Ground state of a quantum tree with five Dirichlet ends

The wires are BD, DF, DG, EH, BO, EO, HO, HO of length 1; AB, AC, BE, AO of length 3. On each, the Hamiltonian is −d²/dx². At an end marked O, ψ = 0. At the vertices A to H, ψ is continuous and its outgoing slopes add up to zero. Bound the lowest level λ₁.

Bounds are rounded outwards (lower ones down, upper ones up), and the tabulated energies are rounded up. Gaps come from the printed bounds.

The total length is 20, and cutting AC, BD, DF or DG would isolate a part from O, so rearrangement onto an interval with one free end gives λ₁ ≥ π²/1600 ≥ 0.00616.

The torsion function w solves −w″ = 1. Its vertex values, named after the vertices, obey Σ(own − neighbour's)/ℓ = Σℓ/2, summed over a vertex's wires, of lengths ℓ:

6A − 2B − 2C = 27
−A + 8B − 3D − E = 12
−2A + 2C = 9
−2B + 6D − 2F − 2G = 3
−2B + 14E − 6H = 15
−2D + 2F = 1
−2D + 2G = 1
−2E + 6H = 3

So (A, B, C, D, E, F, G, H) = (324, 180, 441, 245, 69, 258, 258, 36)/26.

wire | ℓ | w, with x from the first end | maximum | ∫w | ∫w²
AB | 3 | 162/13 − 9x/26 − x²/2 | 162/13 at A | 31.327 | 335.13
AC | 3 | 162/13 + 3x − x²/2 | 441/26 at C | 603/13 | 722.58
BD | 1 | 90/13 + 3x − x²/2 | 245/26 at D | 322/39 | 68.69
BE | 3 | 90/13 + x/13 − x²/2 | 6.926 at x = 1/13 | 216/13 | 96.92
DF | 1 | 245/26 + x − x²/2 | 129/13 at F | 9.756 | 95.21
DG | 1 | 245/26 + x − x²/2 | 129/13 at G | 9.756 | 95.21
EH | 1 | 69/26 − 10x/13 − x²/2 | 69/26 at E | 82/39 | 4.56
AO | 3 | 162/13 − 69x/26 − x²/2 | 162/13 at A | 20.942 | 185.35
BO | 1 | 90/13 − 167x/26 − x²/2 | 90/13 at B | 3.545 | 16.56
EO | 1 | 69/26 − 28x/13 − x²/2 | 69/26 at E | 55/39 | 2.58
HO | 1 | 18/13 − 23x/26 − x²/2 | 18/13 at H | 0.776 | 0.76
HO | 1 | 18/13 − 23x/26 − x²/2 | 18/13 at H | 0.776 | 0.76

For a positive function, the least value of −w″/w is a lower bound (Barta), so λ₁ ≥ 1/max w ≥ 0.05895. As a trial state, w gives λ₁ ≤ ∫w/∫w² ≈ 151.65/1624.3, at most 0.09337.

Grounding one more vertex (ψ = 0 there) gives a lowest level of at most λ₂. The new torsion function peaks at 213/29 for A, 27/2 for B, 26/3 for C, 15.03 for D, 50/3 for E, 549/35 for F, 549/35 for G and 16.89 for H. With A grounded it has B = 126/29, C = 9/2, D = 397/58, E = 129/58, F = 213/29, G = 213/29, H = 36/29 and peaks at F and at G, so Barta gives λ₂ ≥ 0.136.

With more digits, the energy of w is 151.647/1624.31 ≈ 0.093361, and its variance is 20/1624.31 − 0.093361² ≈ 0.0035966. Temple's bound is 0.093361 − 0.0035966/(0.136 − 0.093361), so λ₁ ≥ 0.00901, no better than Barta's 0.05895. Each further step solves −v″ = w and replaces w by v. The table gives its energy and variance, and Temple's bound both with λ₂ ≥ 0.136 and with λ₂ ≥ 0.196, which an exact count of levels proves.

step | upper | variance | lower, with 0.136 | with 0.196 | smaller gap/upper | time so far
1 | 0.0933611 | 0.0035966 | 0.00901 | 0.05831 | 38% | <1 ms
2 | 0.08632 | 0.0001404 | 0.08349 | 0.08503 | 1.5% | 2 ms
3 | 0.085436 | 2.21×10⁻⁵ | 0.08499 | 0.08523 | 0.24% | 3 ms
4 | 0.085278 | 4.1×10⁻⁶ | 0.085197 | 0.085240 | 0.045% | 4 ms